A two-dimensional electron and a repulsive charge in a magnetic field and a parabolic dot, with a flux line: moment bounds

In effective atomic units H = ½(p + A)² + (9/32)r² + 1/r in the continuum plane, with A_φ = r + (1/3)/r and no spin. Enclose E, the lowest level that goes as e^(imφ) with m = −1 and vanishes at the origin.

Bounds are rounded outwards (lower ones down, upper ones up). Gaps and percentages come from the printed numbers.

The radial potential is (2/9)/r² + 1/r − 2/3 + 0.78125r². Without the charge, the lowest radial function is g = r^(2/3) exp(−0.625r²), at 17/12. Write E = 17/12 − b. Then b < 0, and g as a trial gives b ≥ −1.15 > −1.25.

The true radial function ψ is positive, so μⱼ = ∫rʲgψ dr are moments of a positive measure. Testing the equation against rʲg gives (b + 1.25j)μⱼ₊₁ = −μⱼ + ½j(j + 4/3)μⱼ₋₁. From μ₀ = 1,
  μ₁ = −1/b
  μ₂ = (−μ₁ + (7/6)μ₀)/(b + 1.25) = (12 + 14b)/[3b(5 + 4b)]
  μ₃ = (−μ₂ + (10/3)μ₁)/(b + 2.5) = (−124 − 108b)/[3b(5 + 4b)(5 + 2b)]
  μ₄ = (−μ₃ + (13/2)μ₂)/(b + 3.75) = (2056 + 2876b + 728b²)/[3b(5 + 4b)(5 + 2b)(15 + 4b)]
  μ₅ = (−μ₄ + (32/3)μ₃)/(b + 5) = (−65688 − 76340b − 16008b²)/[9b(5 + 4b)(5 + 2b)(15 + 4b)(5 + b)]
  μ₆ = (−μ₅ + (95/6)μ₄)/(b + 6.25) = (2215952 + 3428200b + 1302072b² + 138320b³)/[9b(5 + 4b)(5 + 2b)(15 + 4b)(5 + b)(25 + 4b)]

So every Hankel determinant of the moments is positive. Each is cleared of positive factors here, and solved within the interval left so far.
  μ₀μ₂ − μ₁²: −15 + 14b² > 0, so b ≤ −1.0350.
  μ₁μ₃ − μ₂²: 285 + 285b − 89b² − 98b³ > 0, so b ≥ −1.0574.
  3×3, from μ₀ to μ₄: −96750 + 174375b + 689100b² + 320700b³ − 327280b⁴ − 279248b⁵ − 50176b⁶ > 0, so b ≤ −1.0514.
  3×3, from μ₁ to μ₅: 81839250 + 250844625b + 247564200b² + 16429650b³ − 132071480b⁴ − 91931992b⁵ − 24095408b⁶ − 2220288b⁷ > 0, so b ≥ −1.0522.

To illustrate, take b a little off the final result. At b = −1.06, μ₁ to μ₃ are 0.943396, 1.17511 and 1.36774, and the matrix from μ₁ has pivots 0.943 and −0.096. At b = −1.04, μ₁ to μ₄ are 0.961538, 0.976801, 1.52625 and 1.77969, and the matrix from μ₀ has pivots 1.00, 0.0522 and −5.8. So both are excluded.

Exact root isolation continues this, with abs(b) taken at the last upper bound:
last moment | degree in b | b ≥ | b ≤ | gap/abs(b) | seconds
μ₂ | 2 | −1.15 | −1.03 | 0.11 | <0.001
μ₃ | 3 | −1.058 | −1.035 | 0.022 | <0.001
μ₄ | 6 | −1.0574 | −1.0514 | 0.0057 | 0.002
μ₅ | 7 | −1.05219 | −1.05149 | 6.7e-4 | 0.003
μ₆ | 12 | −1.05219 | −1.05195 | 2.3e-4 | 0.007
μ₇ | 14 | −1.051994 | −1.051958 | 3.4e-5 | 0.007
μ₈ | 20 | −1.051994 | −1.051981 | 1.2e-5 | 0.02
μ₉ | 22 | −1.0519834 | −1.0519812 | 2.1e-6 | 0.02
μ₁₀ | 30 | −1.05198336 | −1.05198265 | 6.7e-7 | 0.04
So 2.46864931 ≤ E ≤ 2.46865003. First-order theory gives b ≈ −√1.25·Γ(7/6)/Γ(5/3) ≈ −1.1490, which overstates the repulsion by 9.2%.